The 6gφ level of LiH³⁺ at R = 20 bohr

An electron in ℝ³ has H = −½Δ − 3/r_A − 1/r_B in atomic units, with A and B fixed 20 apart. In ξ = (r_A+r_B)/20 and η = (r_B−r_A)/20, 6gφ has axial angular momentum m = 3, one node in ξ and one node in η. We enclose the 6gφ eigenvalue E.

Bounds are rounded outwards (lower ones down, upper ones up). Gaps and percentages come from the printed numbers, unless stated otherwise.

At R = 0 the level is the 6g state of charge 4, at −2/9. 5fφ and 6gφ never cross, so at large R they end at −9/50 (n = 5 on A) and −1/8 (n = 6 on A), 6gφ with parabolic numbers n₁ = 1, n₂ = 1.

With E = −(1/200)p², 2r_Ar_B(H−E) splits into
X = −∂(ξ²−1)∂ + 9/(ξ²−1) + p²(ξ²−1) − 80ξ on ξ > 1 and Y = −∂(1−η²)∂ + 9/(1−η²) + p²(1−η²) − 40η on |η| < 1.
Let α be X's second eigenvalue, and β Y's second. Both grow with p, and they cancel at the p of 6gφ. So any p and λ with α ≥ λ ≥ −β prove E ≥ −(1/200)p², and the reverse inequalities prove the reverse.

For a lower bound take p = 5.85 and λ = −37.5, and put ν = 80/2p = 800/117 and x = 11.7(ξ−1). Expand in Laguerre functions, f = x^(3/2) e^(−x/2) Σ cₖLₖ⁽³⁾(x), whose squared norms go as the binomials C(k+3,3). X is the diagonal 23.4(k+2) − ν(ν−1) − 80, plus D†D with D = x d/dx + x/2 − 683/117, minus 52.65/(x+23.4). D†D is a sum of squares that link neighbouring k. The last term is −9/4 plus more squares, since f²x/(x+23.4) is the minimum of (f−d)² + xd²/23.4 over a second series d with coefficients dₖ. Dropping the squares that reach k ≥ 4 can only lower X + 37.5. It leaves a diagonal tail ≥ 55.7 and this form, exact in the proof and rounded here:
−37.87c₀² − 57.86c₁² + 89.35c₂² + 646.7c₃² + (4.338c₀ + 4c₁)² + 4(3.338c₁ + 5c₂)² + 10(2.338c₂ + 6c₃)² + 2.25(c₀ − d₀)² + 9(c₁ − d₁)² + 22.5(c₂ − d₂)² + 45(c₃ − d₃)² + 0.3846(d₀ − d₁)² + 1.923(d₁ − d₂)² + 5.769(d₂ − d₃)².
Gaussian elimination, here and below on the exact form, gives the pivots 2.63 (d₀), −18.7 (c₀), 11.3 (d₁), 20.1 (c₁), 29.7 (d₂), 34.7 (c₂), 49.3 (d₃), 465 (c₃). Each negative one counts an eigenvalue under λ, and with one negative pivot, α ≥ −37.5.

On series Σ (2l+1)uₗPₗ⁽³⁾(η) of associated Legendre functions, Y − 37.5 has the form Σ C(l+3,6)[(2l+1)(l²+l−77.5)uₗ² + 40(l+4)(uₗ−uₗ₊₁)² + 34.2225(l+4)(l+5)(uₗ−uₗ₊₂)²/(2l+3)]. Dropping the squares that reach l ≥ 12 leaves a tail ≥ 78.5 and this symmetric 9×9 band matrix:
l | diagonal | to l+1 | to l+2 | pivot
3 | 34.44 | −280 | −212.9 | 34.4
4 | 465.5 | −2240 | −1568 | −1811
5 | 4537 | −10080 | −6634 | 11929
6 | 27563 | −33600 | −21081 | 25223
7 | 120712 | −92400 | −55803 | 61883
8 | 421859 | −221760 | −129815 | 157493
9 | 1.252×10⁶ | −480480 | −274054 | 496337
10 | 2.742×10⁶ | −960960 | – | 1.49×10⁶
11 | 4.999×10⁶ | – | – | 3.57×10⁶
With one negative pivot, β ≥ 37.5 and E ≥ −(1/200)(5.85)² ≥ −0.1712.

For an upper bound keep every square, but set the coefficients with k ≥ 4 or l ≥ 12 to zero, which can only raise α and β. At p = 5.8, λ = −38 and ν = 200/29, X + 38 gives
−38.52c₀² − 61.26c₁² + 78.84c₂² + 621.7c₃² + (4.397c₀ + 4c₁)² + 4(3.397c₁ + 5c₂)² + 10(2.397c₂ + 6c₃)² + 20(1.397c₃)² + 2.25(c₀ − d₀)² + 9(c₁ − d₁)² + 22.5(c₂ − d₂)² + 45(c₃ − d₃)² + 0.3879(d₀ − d₁)² + 1.940(d₁ − d₂)² + 5.819(d₂ − d₃)² + 13.58d₃²,
with pivots 2.64 (d₀), −18.9 (c₀), 11.3 (d₁), 18.6 (c₁), 29.8 (d₂), 1.38 (c₂), 55.6 (d₃), −15447 (c₃), so α < −38. Y − 38 gives Σ C(l+3,6)[(2l+1)(l²+l−78)uₗ² + 40(l+4)(uₗ−uₗ₊₁)² + 33.64(l+4)(l+5)(uₗ−uₗ₊₂)²/(2l+3)]:
l | diagonal | to l+1 | to l+2 | pivot
3 | 27.32 | −280 | −209.3 | 27.3
4 | 407.3 | −2240 | −1541 | −2463
5 | 4266 | −10080 | −6521 | 10472
6 | 26632 | −33600 | −20722 | 22458
7 | 118074 | −92400 | −54853 | 49146
8 | 415364 | −221760 | −127605 | 64855
9 | 1.237×10⁶ | −480480 | −269389 | −869250
10 | 3.249×10⁶ | −960960 | – | 4.65×10⁶
11 | 7.732×10⁶ | – | – | 7.74×10⁶
With 2 negative pivots, β < 38 and E < −0.1682.

Keeping N Laguerre and L Legendre terms, and tuning p, gives these bounds on E. The spreads are the distances between the two bounds on α, and on β, at the true p.
N | L | α spread | β spread | lower | upper | gap/(−E) | time
0 | 0 | – | – | −0.463 | none | – | 7 ms
3 | 3 | 0.9 | 48 | −0.308 | −0.146 | 95% | 10 ms
3 | 5 | 0.9 | 14 | −0.195 | −0.163 | 19% | 7 ms
3 | 7 | 0.9 | 4 | −0.180 | −0.168 | 7.1% | 9 ms
4 | 9 | 0.01 | 0.08 | −0.17002 | −0.16982 | 0.12% | 9 ms
5 | 11 | 5×10⁻⁶ | 0.0007 | −0.1698472 | −0.1698456 | 0.00094% | 9 ms
5 | 13 | 5×10⁻⁶ | 3×10⁻⁶ | −0.169845782 | −0.169845763 | 1.1×10⁻⁵% | 8 ms
6 | 15 | 6×10⁻⁹ | 8×10⁻⁹ | −0.169845766814 | −0.169845766784 | 1.8×10⁻⁸% | 10 ms
The first row, with no squares, solves 12p + 40/p − 1600/p² = 102.25. With long cuts but one whole group of squares omitted, the bound is −0.258 without 40(1−η) (52% too low), −0.257 without p²(1−η²) (51% too low), −0.196 without D†D (15% too low) and −0.17084 without the differences of the dₖ (0.59% too low).

Uncertified, the eigenfunctions of X and Y for 6gφ have ⟨ξ⟩ = 1.603, ⟨ξ²⟩ = 2.739, ⟨η⟩ = 0.469 and ⟨η²⟩ = 0.310. So ⟨1/r_A⟩ = (1/10)(1.603 + 0.469)/(2.739 − 0.310) = 0.0853, ⟨1/r_B⟩ = (1/10)(1.603 − 0.469)/(2.739 − 0.310) = 0.0467. Their unrounded values give ⟨−½Δ⟩ = 0.133 and, by the virial theorem, dE/dR = 0.0019.

Going through the components of 6g, cuts that reach a gap of 0.01% before rounding give:
level | ξ, η nodes | p | N | L | E
6gσ | 1, 4 | 7.0 | 5 | 15 | [−0.24308, −0.24306]
6gπ | 1, 3 | 6.2 | 5 | 13 | [−0.19101, −0.19099]
6gδ | 1, 2 | 5.9 | 5 | 12 | [−0.17699, −0.17697]
6gφ | 1, 1 | 5.8 | 5 | 10 | [−0.16987, −0.16984]
6gγ | 1, 0 | 5.7 | 4 | 9 | [−0.16507, −0.16505]
This proves 6gσ < 6gπ < 6gδ < 6gφ < 6gγ.